Lattice gas on a chain with the infinite-range repulsion 243(1/3)ʳ, altered at short range

Each site of an infinite chain holds at most one classical particle, and every pair at distance r costs V(r) = 243(1/3)ʳ, except that V(1) = 9 and V(4) = 9. Bound the least energy per site, E₀, over all configurations of density θ = 2/9, 1/3, 4/7 or 3/5.

Bounds, including those on the terms of a sum, are rounded outwards (lower ones down, upper ones up). Gaps come from the printed bounds.

Number the particles along the chain. The distance from one to its k-th successor is an integer with mean k/θ. If a potential U is convex, Jensen's inequality says that it costs least when that distance takes only the two nearest integers. Summing over k gives Hubbard's lower bound.

Here V = 9, 27, 9, 9, 1, 1/3, … is not convex, as its second difference is −36 at r = 2 and −8 at r = 4. The greatest convex U below V differs from it in U(2) = 7, U(3) = 5 and U(4) = 3.

Another bound treats distances below R exactly, by a linear program over the frequencies of R-site windows. The positive tail can be dropped, or kept as a convex potential by extending it linearly inwards. For R = 5 the extension is 11/3, 3, 7/3 and 5/3 at r = 1, 2, 3 and 4, which leaves 16/3, 24, 20/3 and 22/3 for the windows. Hubbard's bound on the convex part is then added to theirs.

At θ = 2/9, k = 1 to 2 cost at least (U(4) + U(5))/2 = 2 and U(9) ≥ 0.012345 per particle. Each further 2 in k adds 9 to the distances, and all those terms add at least 0.000102. The sum, times θ, gives E₀ ≥ 0.44721. The most even pattern, 100010000 repeated, has E ≤ 1.11388. Domains that repeat 10000 on 5/9 and 1100001000010000 on 4/9 of the chain do better, with E ≤ 0.46377. So Hubbard's bound leaves a gap of 3.6% of that energy. The table gives the lower bounds from windows, with their gaps.

R | tail dropped | tail kept
5 | 0.25000 (46%) | 0.44721 (3.6%)
6 | 0.44444 (4.2%) | 0.44721 (3.6%)
8 | 0.46296 (0.17%) | 0.46092 (0.61%)
10 | 0.46296 (0.17%) | 0.46367 (0.022%)

So 0.46367 ≤ E₀ ≤ 0.46377.

At θ = 1/3, k = 1 costs at least U(3) = 5 per particle. Each further step in k adds 3 to the distances, and all those terms add at least 0.3461. The sum, times θ, gives E₀ ≥ 1.7820. The most even pattern, 100 repeated, has E ≤ 3.1154. Repeating 110000 does better, with E ≤ 1.7968. So Hubbard's bound leaves a gap of 0.82%.

R | tail dropped | tail kept
5 | 1.5000 (17%) | 1.7820 (0.82%)
6 | 1.6666 (7.2%) | 1.7820 (0.82%)
8 | 1.7962 (0.033%) | 1.7902 (0.37%)
10 | 1.7962 (0.033%) | 1.7966 (0.011%)

So 1.7966 ≤ E₀ ≤ 1.7968.

At θ = 4/7, k = 1 to 4 cost at least (U(1) + 3U(2))/4 = 7.5, (U(3) + U(4))/2 = 4, (3U(5) + U(6))/4 ≥ 0.8333 and U(7) ≥ 0.1111 per particle. Each further 4 in k adds 7 to the distances, and all those terms add at least 0.0217. The sum, times θ, gives E₀ ≥ 7.123. The most even pattern, 1101010 repeated, has E ≤ 18.553. Repeating 11100111001100 does better, with E ≤ 13.488. So Hubbard's bound leaves a gap of 47%.

R | tail dropped | tail kept
5 | 12.857 (4.7%) | 13.409 (0.59%)
6 | 13.357 (0.97%) | 13.440 (0.36%)
8 | 13.468 (0.15%) | 13.486 (0.015%)
10 | 13.485 (0.022%) | 13.486 (0.015%)

So 13.486 ≤ E₀ ≤ 13.488.

At θ = 3/5, k = 1 to 3 cost at least (U(1) + 2U(2))/3 ≥ 7.6666, (2U(3) + U(4))/3 ≥ 4.3333 and U(5) = 1 per particle. Each further 3 in k adds 5 to the distances, and all those terms add at least 0.2190. The sum, times θ, gives E₀ ≥ 7.931. The most even pattern, 11010 repeated, has E ≤ 18.732. Repeating 11100 does better, with E ≤ 15.172. So Hubbard's bound leaves a gap of 48%.

R | tail dropped | tail kept
5 | 14.400 (5.1%) | 15.131 (0.27%)
6 | 15.000 (1.1%) | 15.131 (0.27%)
8 | 15.155 (0.11%) | 15.170 (0.013%)
10 | 15.167 (0.033%) | 15.170 (0.013%)

So 15.170 ≤ E₀ ≤ 15.172.

The linear programs took 0.6 s.